Two strictly correlated electrons in a dot of 8 squares

In the continuous plane, the density ρ is constant on unit squares, listed with their lowest corners: A (2,0) 0.3, B (1,1) 0.4, C (2,1) 0.3, D (1,2) 0.2, E (2,2) 0.1, F (0,3) 0.1, G (1,3) 0.2, H (2,3) 0.4. Pairs at distance d repel with w = 1/√(d² + 1). V is the least mean repulsion of any plan, a joint distribution of the 2 positions with density ρ.

Bounds on V are rounded outwards (lower ones down, upper ones up), and the constant κ is rounded up. Gaps come from the printed numbers.

With ∫rρ = (4, 4.4) and ∫r²ρ ≈ 21.13, the mean d² of a pair is at most about 2(21.13 − 35.36/2) = 6.90, which would need a fixed centre of mass. As w is falling and convex in d², V ≥ 0.355.

A plan on cell centres becomes a continuous one, with the same distances, when all particles slide together across their cells. This one gives V ≤ 0.405:
probability | cells | d² | repulsion, rounded
0.2 | AD | 5 | 0.408
0.1 | AE | 4 | 0.447
0.4 | BH | 5 | 0.408
0.1 | CF | 8 | 0.333
0.2 | CG | 5 | 0.408

For a lower bound, take any plan and round each coordinate up or down at random, independently and without bias, to a mesh of spacing h. That adds a variance of h²/6 on average, so if w″ ≤ κ the repulsion rises by at most κh²/6 for each pair and axis, or κh²/3 in all. Here w″ peaks at d² = 1.5, and κ = 0.203 suffices. Whatever the plan, each cell's weight goes equally to its corners, giving node occupations m. So for any potential u on the nodes, the rounded plan costs at least the mesh bound, Σmu + min(repulsion − Σu), minimized over all their configurations. For h = 1, with an optimal u rounded:
y = 0, x = 2, 3: m = 0.075, 0.075; u = 0.09, 0.075
y = 1, x = 1, 2, 3: m = 0.1, 0.25, 0.15; u = 0.146, 0.221, 0.182
y = 2, x = 1, 2, 3: m = 0.15, 0.25, 0.1; u = 0.221, 0.327, 0.221
y = 3, x = 0, 1, 2, 3: m = 0.025, 0.125, 0.225, 0.125; u = 0.075, 0.146, 0.221, 0.182
y = 4, x = 0, 1, 2, 3: m = 0.025, 0.075, 0.15, 0.1; u = 0, 0.075, 0.09, 0.075
Rounded down, Σmu is 0.3657 and the minimum is 0.0052, with particles at (2, 1) and (2, 3).

Finer meshes, with upper bounds from sliding plans across cells of side h (the best of which stands for V in gap/V), give
h | nodes | mesh bound | κh²/3, rounded up | V ≥ | V ≤ | gap/V | time
1 | 16 | 0.370 | 0.068 | 0.302 | 0.405 | 27% | 0.01 s
1/2 | 47 | 0.3820 | 0.0170 | 0.3650 | 0.3929 | 7.2% | 0.02 s
1/3 | 94 | 0.3843 | 0.0076 | 0.3767 | 0.3893 | 3.3% | 0.03 s
1/4 | 157 | 0.3850 | 0.0043 | 0.3807 | 0.3880 | 1.9% | 0.06 s
1/6 | 331 | 0.3857 | 0.0019 | 0.3838 | 0.3871 | 0.85% | 0.2 s
1/8 | 569 | 0.38598 | 0.00106 | 0.38492 | 0.38676 | 0.48% | 0.5 s

Averages over the finest plan (uncertified):
one electron in | its partner's position | distance
A, around (2.5, 0.5) | (1.8, 2.8) | 2.5
B, around (1.5, 1.5) | (2.6, 3.4) | 2.3
C, around (2.5, 1.5) | (1.1, 3.3) | 2.4
D, around (1.5, 2.5) | (2.8, 0.6) | 2.3
E, around (2.5, 2.5) | (1.3, 1.3) | 2.2
F, around (0.5, 3.5) | (2.5, 1.8) | 2.6
G, around (1.5, 3.5) | (2.4, 1.2) | 2.5
H, around (2.5, 3.5) | (1.7, 1.4) | 2.4